A Delsarte–Yudin test of the axes through a cyclic code of length 31 and dimension 6 over GF(2) as a ground state of exp(−2r²) on ℝP³⁰

N = 32 undirected axes in ℝ³¹ act as classical particles. Two at an angle θ have the distance r = sin θ. The energy E sums exp(−2r²) over all 496 pairs, and E₀ is its minimum. The candidate is the axes through the sequences of length 31 over GF(2) that obey the linear recurrence with characteristic polynomial z⁶ + z⁵ + z⁴ + 1, with each symbol replaced by ±1 and the whole vector normalized.

Bounds are rounded outwards (lower ones down, upper ones up).

Words that differ in w places have the inner product 1 − (2/31)w. The code is linear, and listing it gives each word's partners as 31 at w = 15, 31 at w = 16, 1 at w = 31. Opposite points share an axis, so the counts at ± each inner product are added and halved.

With t = cos²θ, a pair has f(t) = exp(2t − 2). The zonal polynomials of ℝP³⁰ are P₁ = (31t − 1)/30, P₂ = (385t² − 66t + 1)/320, P₃ = (3367t³ − 1295t² + 105t − 1)/2176, … Decimals are calculated from unrounded values, and then rounded.
t | partners n | f | P₁ | P₂ | P₃
1/961 | 31 | 0.13561723 | −1/31 | 2689/923521 | −0.00040999
So E/N = ½ Σ n f = 2.1020671. The candidate's structure factors S_k = 1 + Σ n P_k are S₁ = 0, S₂ = 32480/29791, S₃ = 0.98729, so it's a 1-design. Any configuration's S_k are sums of squares, and for h = Σ c_k P_k,
2E/N = 32c₀ − h(1) + Σ n (f − h) + Σ_(k≥1) c_k S_k.
A bound needs h ≤ f and c₁, c₂, … ≥ 0.

Equality needs h to touch f at the candidate's value of t, tangentially. That takes degree 1, which the design's strength covers. At t = 1/961, f = 0.13561723 and f′ = 0.27123446, so the tangent is h = 0.14408449 + 0.26248496 P₁. The slack f − h = (t − 1/961)² f⁽²⁾(ξ)/2 is nonnegative, like every derivative of f.

Hence E₀/N ≥ (32c₀ − h(1))/2 ≈ (32 × 0.14408449 − 0.40656945)/2. Both slack sums vanish exactly on the candidate, so it is a ground state, and 2.102067 ≤ E₀/N ≤ 2.102068. Newton's products have no negative coefficient on P₁, P₂, …, so the proof works for every f with nonnegative derivatives: the candidate is universally optimal in Cohn and Kumar's sense.